The ²K terms of i²³ with Coulomb repulsion in a trap: a test of Hund's first rule by pair counting

23 electrons occupy the 26 states of one l = 6 shell, without spin–orbit coupling. With n_λ the number of pairs of orbital angular momentum λ,
H = 100 n₀ + 52 n₁ + 40 n₂ + 17 n₃ + 11 n₄ − 4 n₅ − 6 n₆ − 16 n₇ − 14 n₈ − 20 n₉ − 11 n₁₀ − 12 n₁₁ + 32 n₁₂,
scaled and rounded from Coulomb repulsion between nodeless oscillator orbitals, less its monopole part. Bound E, the lowest of the four ²K terms, and compare it with the term that Hund's rules pick.

Bounds are rounded outwards (lower ones down, upper ones up), and the distance to Hund's term up. Gaps and percentages come from the printed numbers.

Hund's term ⁴U occurs once and contains the determinant with m = 6, …, −6 up and m = 6, 5, 4, 3, 2, 1, 0, −1, −2, −3 down. That has n₀ = 10/13, n₁ = 90/13, n₂ = 50/13, n₃ = 210/13, n₄ = 90/13, n₅ = 330/13, n₆ = 10, n₇ = 450/13, n₈ = 170/13, n₉ ≈ 44.56, n₁₀ = 210/13, n₁₁ ≈ 55.36 and n₁₂ = 250/13, so, from the unrounded numbers, E(⁴U) ≈ −1074.79.

Minimizing ⟨H⟩ over mean n_λ ≥ 0, under conditions that every state obeys, bounds E from below. Of the 253 pairs, spin 1/2 makes Y = n₁ + n₃ + n₅ + n₇ + n₉ + n₁₁ = S(S + 1)/2 + 3·23·21/8 = 363/2 triplets. L = 7 fixes X = 2 n₁ + 6 n₂ + 12 n₃ + 20 n₄ + 30 n₅ + 42 n₆ + 56 n₇ + 72 n₈ + 90 n₉ + 110 n₁₀ + 132 n₁₁ + 156 n₁₂ at 56 + 23·21·42 = 20342. So E ≥ −4496.8, at n₇ ≈ 33.56, n₈ = 143/2 and n₉ ≈ 147.94. The squares of the charge and spin multipoles of rank k ≤ 12 can't be negative: G_k = 23 + 2 Σ R_k n_λ ≥ 0 and G′_k = 69 + 2 (Σ_(λ odd) − 3 Σ_(λ even)) R_k n_λ ≥ 0, with the 6j symbol R_k = 13(−1)^λ{6 6 λ; 6 6 k}. The three holes form pairs too. In a channel of w = 2λ + 1 (singlet) or 3(2λ + 1) (triplet) states, reordering the operators counts h_λ = n_λ + w(1 − 2·23/26) ≥ 0 of them, so n₀ ≥ 10/13, n₁ ≥ 90/13, n₂ ≥ 50/13, n₃ ≥ 210/13, n₄ ≥ 90/13, n₅ ≥ 330/13, n₆ ≥ 10, n₇ ≥ 450/13, n₈ ≥ 170/13, n₉ ≥ 570/13, n₁₀ ≥ 210/13, n₁₁ ≥ 690/13 and n₁₂ ≥ 250/13. With v particles unpaired (the seniority), the quasi-spin Casimir gives n₀ = (23 − v)(5 − v)/52. Only v = 3 occurs here, so n₀ = 10/13.

Each step imposes the violated condition that raises the bound most. Only the closest runners-up are named, and bounds come from the unrounded minima.
1. G₂ = 23 + (770 n₀ + 715 n₁ + 609 n₂ + 460 n₃ + 280 n₄ + 85 n₅ − 105 n₆ − 266 n₇ − 370 n₈ − 385 n₉ − 275 n₁₀ + 484 n₁₂)/385 is −217 there. Imposing G₂ ≥ 0 gives E ≥ −2295.5, at n₅ ≈ 49.36, n₆ = 143/2, n₇ ≈ 20.84 and n₁₁ ≈ 111.30. In its place, n₁₂ ≥ 250/13 would give −3422.2, n₁₁ ≥ 690/13 would give −3809.9 and G′₉ (which was −129) would give −3961.0.
2. G₄ = 23 + (47124 n₀ + 35904 n₁ + 17136 n₂ − 2907 n₃ − 17297 n₄ − 20880 n₅ − 12600 n₆ + 3066 n₇ + 16542 n₈ + 16632 n₉ − 1584 n₁₀ − 22869 n₁₁ + 9801 n₁₂)/23562 is −164 there. Imposing G₄ ≥ 0 gives E ≥ −1587.3, at n₃ ≈ 62.77, n₈ ≈ 71.30, n₉ ≈ 29.73, n₁₁ ≈ 89.00 and n₁₂ ≈ 0.202. In its place, n₁₂ ≥ 250/13 would give −1790.6, G′₁₁ (which was −59) would give −1955.1 and n₁ ≥ 90/13 would give −2050.0.
3. G₆ = 23 + (14212 n₀ + 7106 n₁ − 1938 n₂ − 6460 n₃ − 3800 n₄ + 2451 n₅ + 5253 n₆ + 1086 n₇ − 4710 n₈ − 2365 n₉ + 5797 n₁₀ − 2904 n₁₁ + 484 n₁₂)/7106 is −128 there. Imposing G₆ ≥ 0 gives E ≥ −1238.2, at n₁ ≈ 5.61, n₃ ≈ 58.75, n₅ ≈ 13.43, n₉ ≈ 55.51, n₁₀ = 143/2 and n₁₁ ≈ 48.20. In its place, n₁₂ ≥ 250/13 would give −1356.4.
4. G′₆ = 69 − (42636 n₀ − 7106 n₁ − 5814 n₂ + 6460 n₃ − 11400 n₄ − 2451 n₅ + 15759 n₆ − 1086 n₇ − 14130 n₈ + 2365 n₉ + 17391 n₁₀ + 2904 n₁₁ + 1452 n₁₂)/7106 is −187 there. Imposing G′₆ ≥ 0 gives E ≥ −1180.3, at n₃ ≈ 15.91, n₅ ≈ 55.70, n₆ ≈ 25.14, n₈ ≈ 14.02, n₉ ≈ 74.64, n₁₁ ≈ 35.24 and n₁₂ ≈ 32.34. In its place, n₈ ≥ 170/13 would give −1201.2.
5. Imposing n₀ ≥ 10/13 gives E ≥ −1152.1, at n₀ = 10/13, n₃ ≈ 15.50, n₅ ≈ 55.55, n₆ ≈ 24.24, n₈ ≈ 15.22, n₉ ≈ 73.41, n₁₁ ≈ 37.04 and n₁₂ ≈ 31.28. In its place, n₁ ≥ 90/13 would give −1173.3.
6. Imposing n₁ ≥ 90/13 gives E ≥ −1145.0, at n₀ = 10/13, n₁ = 90/13, n₃ ≈ 14.41, n₅ ≈ 42.61, n₆ ≈ 28.71, n₈ ≈ 19.32, n₉ ≈ 66.15, n₁₁ ≈ 51.41 and n₁₂ ≈ 22.70. In its place, n₁₀ ≥ 210/13 would give −1146.9.
7. Imposing n₁₀ ≥ 210/13 gives E ≥ −1139.9, at n₀ = 10/13, n₁ = 90/13, n₃ ≈ 19.69, n₅ ≈ 46.85, n₆ ≈ 13.57, n₈ ≈ 21.95, n₉ ≈ 58.89, n₁₀ = 210/13, n₁₁ ≈ 49.14 and n₁₂ ≈ 19.05. In its place, n₄ ≥ 90/13 would give −1141.6.
8. Imposing n₄ ≥ 90/13 gives E ≥ −1136.5, at n₀ = 10/13, n₁ = 90/13, n₃ ≈ 16.69, n₄ = 90/13, n₅ ≈ 44.14, n₆ ≈ 12.93, n₈ ≈ 15.65, n₉ ≈ 66.00, n₁₀ = 210/13, n₁₁ ≈ 47.74 and n₁₂ ≈ 19.08. In its place, G′₄ (which was −20) would give −1138.1.
9. Imposing n₇ ≥ 450/13 gives E ≥ −1135.1, at n₀ = 10/13, n₁ = 90/13, n₃ ≈ 20.70, n₄ = 90/13, n₅ ≈ 23.40, n₆ ≈ 12.93, n₇ = 450/13, n₈ ≈ 15.65, n₉ ≈ 42.29, n₁₀ = 210/13, n₁₁ ≈ 53.57 and n₁₂ ≈ 19.08. In its place, n₁₂ ≥ 250/13 would give −1135.1.
10. Imposing n₅ ≥ 330/13 gives E ≥ −1132.7, at n₀ = 10/13, n₁ = 90/13, n₃ ≈ 23.17, n₄ = 90/13, n₅ = 330/13, n₆ ≈ 5.84, n₇ = 450/13, n₈ ≈ 16.88, n₉ ≈ 38.89, n₁₀ ≈ 23.72, n₁₁ ≈ 52.51 and n₁₂ ≈ 17.37. In its place, n₁₂ ≥ 250/13 would give −1133.7.
11. Imposing n₉ ≥ 570/13 gives E ≥ −1128.7, at n₀ = 10/13, n₁ = 90/13, n₃ ≈ 18.36, n₄ ≈ 9.53, n₅ = 330/13, n₆ ≈ 10.41, n₇ = 450/13, n₈ ≈ 15.00, n₉ = 570/13, n₁₀ = 210/13, n₁₁ ≈ 52.37 and n₁₂ ≈ 19.64. In its place, G′₈ (which was −24) would give −1129.4.
12. G′₈ = 69 − (149226 n₀ − 7106 n₁ − 71706 n₂ + 9367 n₃ + 52383 n₄ − 8835 n₅ − 49455 n₆ + 3801 n₇ + 55971 n₈ + 15191 n₉ + 18579 n₁₀ + 1331 n₁₁ + 363 n₁₂)/24871 is −11.9 there. Imposing G′₈ ≥ 0 gives E ≥ −1125.8, at n₀ = 10/13, n₁ = 90/13, n₂ ≈ 3.95, n₃ ≈ 15.17, n₄ ≈ 9.07, n₅ = 330/13, n₆ ≈ 9.32, n₇ = 450/13, n₈ ≈ 14.71, n₉ = 570/13, n₁₀ = 210/13, n₁₁ ≈ 55.57 and n₁₂ ≈ 17.51. In its place, n₂ ≥ 50/13 would give −1125.9.
13. Imposing n₁₂ ≥ 250/13 gives E ≥ −1123.5, at n₀ = 10/13, n₁ = 90/13, n₂ ≈ 1.32, n₃ ≈ 17.65, n₄ ≈ 8.00, n₅ = 330/13, n₆ ≈ 11.83, n₇ = 450/13, n₈ ≈ 14.20, n₉ = 570/13, n₁₀ = 210/13, n₁₁ ≈ 53.08 and n₁₂ = 250/13. In its place, n₃ ≥ 210/13 would give −1124.9.
14. Imposing n₂ ≥ 50/13 gives E ≥ −1106.9, at n₀ = 10/13, n₁ = 90/13, n₂ = 50/13, n₃ ≈ 12.55, n₄ ≈ 8.75, n₅ ≈ 30.54, n₆ ≈ 7.86, n₇ = 450/13, n₈ ≈ 14.89, n₉ = 570/13, n₁₀ = 210/13, n₁₁ ≈ 53.03 and n₁₂ = 250/13. In its place, G′₃ (which was −7.5) would give −1118.5.
15. Imposing n₃ ≥ 210/13 gives E ≥ −1083.0, at n₀ = 10/13, n₁ = 90/13, n₂ = 50/13, n₃ = 210/13, n₄ = 90/13, n₅ = 330/13, n₆ ≈ 9.55, n₇ ≈ 36.42, n₈ ≈ 15.03, n₉ = 570/13, n₁₀ = 210/13, n₁₁ ≈ 52.77 and n₁₂ = 250/13. In its place, G₁₀ (which was −5.0) would give −1105.4.
16. Imposing n₁₁ ≥ 690/13 gives E ≥ −1075.5, at n₀ = 10/13, n₁ = 90/13, n₂ = 50/13, n₃ = 210/13, n₄ = 90/13, n₅ = 330/13, n₆ = 31/3, n₇ = 939/26, n₈ ≈ 14.24, n₉ = 570/13, n₁₀ = 210/13, n₁₁ = 690/13 and n₁₂ = 250/13. In its place, n₆ ≥ 10 would give −1082.7.
Now all 37 hold. The linear program's multipliers give a certificate, in which no term after the first is negative in this sector. Using Σ n_λ = 253,
H = −41941/39 + (474/5) h₀ + (268/5) h₁ + (197/15) h₁₀ + (167/15) h₄ + (76/15) h₅ + (76/15) h₉ + (342/5) h₁₂ + (182/5) h₂ + (319/15) h₃ + (364/15) h₁₁ − (94/15) (Y − 363/2) − (4/15) (X − 20342) ≥ −41941/39.

The best ²K vector in 36 determinants, with n_λ ≈ 0.77, 6.92, 3.85, 16.18, 7.00, 25.65, 10.56, 35.38, 13.83, 44.26, 16.26, 53.10, 19.23, gives E ≤ −1068.3. Its excess of 7.2 over −1075.5 comes from the certificate's terms (multiplier times value in the unrounded state), led by (76/15)·0.417 for h₉ (29%), (197/15)·0.106 for h₁₀ (19%), (76/15)·0.270 for h₅ (19%), (167/15)·0.0810 for h₄ (13%) and (319/15)·0.0290 for h₃ (9%). The other 11% is rounding and smaller terms. The linear program (10 ms) leaves a gap of 111% of 6.5, that vector's distance to ⁴U. For O cubic in the fermion operators, O†O + OO† ≥ 0 has no three-body part. These T1 and T2 conditions (0.3 s) don't change the figure.
So −0.8 ≤ E − E(⁴U) ≤ 6.5. That leaves their order unproved.

Lower and upper bounds on the lowest term of each of these types, measured from ⁴U:
term | how many | linear program | + T1, T2 | at most
²F | 2 | 12.7 | 12.7 | 28.5
²G | 3 | 9.0 | 9.0 | 15.6
²H | 4 | 6.2 | 6.2 | 13.1
²I | 4 | 3.0 | 3.0 | 28.7
²K | 4 | −0.8 | −0.8 | 6.5
²L | 4 | −4.1 | −4.1 | 3.1
²M | 3 | −6.3 | −5.7 | 16.3
²N | 3 | −8.6 | −6.7 | −1.7
²O | 3 | −8.2 | −7.1 | −2.6